Band bottom of a hexagonal array of quantum dots with plane group p31m

A particle in the infinite continuum has H = −∇²/(4π²) + V. The cell is spanned by two unit vectors 120° apart. With centres in fractional coordinates, V = −0.6 in discs of radius 0.23 centred at (0, 0.7), (0.3, 0.3) and (0.7, 0); and V = 0 elsewhere. Bound its least energy E₀.

Bounds are rounded outwards (lower ones down, upper ones up), and each term in a sum's upper bound is rounded up. Percentage widths come from the printed numbers.

The discs fill f = 3×π×0.23²/(√3/2) ≈ 0.5757 of the cell. So ⟨V⟩ ≈ −0.34542, its variance is σ² ≈ 0.08794, and −0.6 ≤ E₀ ≤ −0.3454. Wave vectors are listed in the reciprocal basis, so exp(2πi G·r) is periodic for integers G = (h, j), and |G|² = (4/3)[h² + hj + j²]. The ground state is periodic, and every wave but the constant has kinetic energy t = |G|² ≥ 4/3. Temple's bound is ⟨V⟩ − σ²/(4/3 − 0.6 − ⟨V⟩) ≥ −0.4270. Capping all those t at 4/3 lowers H to 4/3 + V minus 4/3 times the projector on the constant. So E is a lower bound if 4/3 + V − E is positive, with harmonic mean at least 4/3. At E = −0.4047 that mean is 1/(0.5757/(4/3 − 0.1953) + 0.4243/(4/3 + 0.4047)) ≈ 1.333335.

The Fourier coefficients are V(G) = V f F S, where F = 2J₁(x)/x at x = 2π|G| × radius, and S is the mean of exp(−2πi G·r) over the centres. Let w sum |V(G)|² over a set of equivalent G, so that by Parseval the w total σ². Off the constant, H ≥ t − 0.6, so by the Schur complement any E below 11/15 with Σ w/(t − 0.6 − E) ≤ ⟨V⟩ − E is a lower bound. Try E = −0.3648, with F and w calculated from unrounded values:

G | count | t | x | F | S | w | w/(t − 0.2352) ≤
(1, 0) | 6 | 4/3 | 1.67 | 0.690 | 0.127 | 0.0055261 | 0.00504
(1, 1) | 6 | 4 | 2.89 | 0.262 | −0.476 + 0.830i | 0.045027 | 0.01196
(2, 0) | 6 | 16/3 | 3.34 | 0.123 | −0.206 | 0.0004596 | 0.00010
(2, 1) | 12 | 28/3 | 4.41 | −0.094 | −0.103 + 0.317i | 0.001401 | 0.00016
(3, 0) | 6 | 12 | 5.01 | −0.131 | 0.873 | 0.0093765 | 0.00080
(2, 2) | 6 | 16 | 5.78 | −0.109 | −0.436 − 0.709i | 0.0058473 | 0.00038
(3, 1) | 12 | 52/3 | 6.02 | −0.091 | 0.270 − 0.196i | 0.001314 | 0.00008
(4, 0) | 6 | 64/3 | 6.67 | −0.031 | 0.539 | 0.0001979 | 0.00001

The remaining 0.0188, or 21% of σ², has t ≥ 76/3 and adds at most 0.00075. The total, 0.01928, is under ⟨V⟩ − E ≥ 0.01938, so E₀ ≥ −0.3648, which beats −0.4047.

In real space, cut out a disc of radius 0.259 around each dot, with a free (Neumann) wall, which can only lower the energy. These don't overlap, and H ≥ 0 between them. At E = −0.4771 the radial solution J₀(qr) has q ≈ 2.2027, no node, and u′/u ≈ −0.5767 at r = 0.23. The outer solution, with decay rate 4.340 and no slope at the wall, has the lower value −0.5774 there. Joined, they make a positive u with Hu ≥ Eu, so E₀ ≥ −0.4771, which is no better than −0.3648.

Now keep all waves below t = Λ, and write [g] for a function's matrix in them. Schur's bound subtracts ([V²] − [V]²)/(Λ − 0.6 − E) from [V]. Capping the kinetic energy at Λ replaces [V] by [1/(Λ + V − E)]⁻¹ − Λ + E, since a positive g is at least [1/g]⁻¹. Either way, E is a lower bound if t plus that matrix has no eigenvalue below E.

waves | Λ | Ritz (upper) | Schur | capped | width/(⟨V⟩ − E₀) | time
1 | 4/3 | −0.345 | −0.422 | −0.405 | 359% | 3 ms
7 | 4 | −0.349 | −0.372 | −0.370 | 126% | 4 ms
19 | 28/3 | −0.3606 | −0.3645 | −0.3644 | 23% | 5 ms
73 | 28 | −0.36190 | −0.36256 | −0.36255 | 3.9% | 16 ms
199 | 76 | −0.36210 | −0.36224 | −0.36223 | 0.78% | 0.1 s
595 | 676/3 | −0.362133 | −0.362161 | −0.362161 | 0.17% | 1.7 s

So −0.362161 ≤ E₀ ≤ −0.362133. The table's percentages take ⟨V⟩ − E₀ as 0.016713. From 73 waves on, the width falls about as Λ^−1.5. The Ritz state has kinetic energy 0.016, and 63% of its weight in the discs, which fill 58%.

Second-order perturbation theory has Σw/t ≈ 0.004145 + 0.011257 + 0.000086 + 0.000150 + 0.000781 + 0.000365 + 0.000076 + 0.000009, plus at most 0.00075. Its energy, in [−0.3631, −0.3622], is provably too low.

At other strengths:

V scaled by | ⟨V⟩ | capped, one wave | E₀ from 199 waves
−1 | 0.3454 | 0.2782 | [0.32794, 0.32809]
0.25 | −0.0864 | −0.0904 | [−0.08743, −0.08741]
1 | −0.3454 | −0.4047 | [−0.36223, −0.36210]
4 | −1.3817 | −1.9917 | [−1.6241, −1.6224]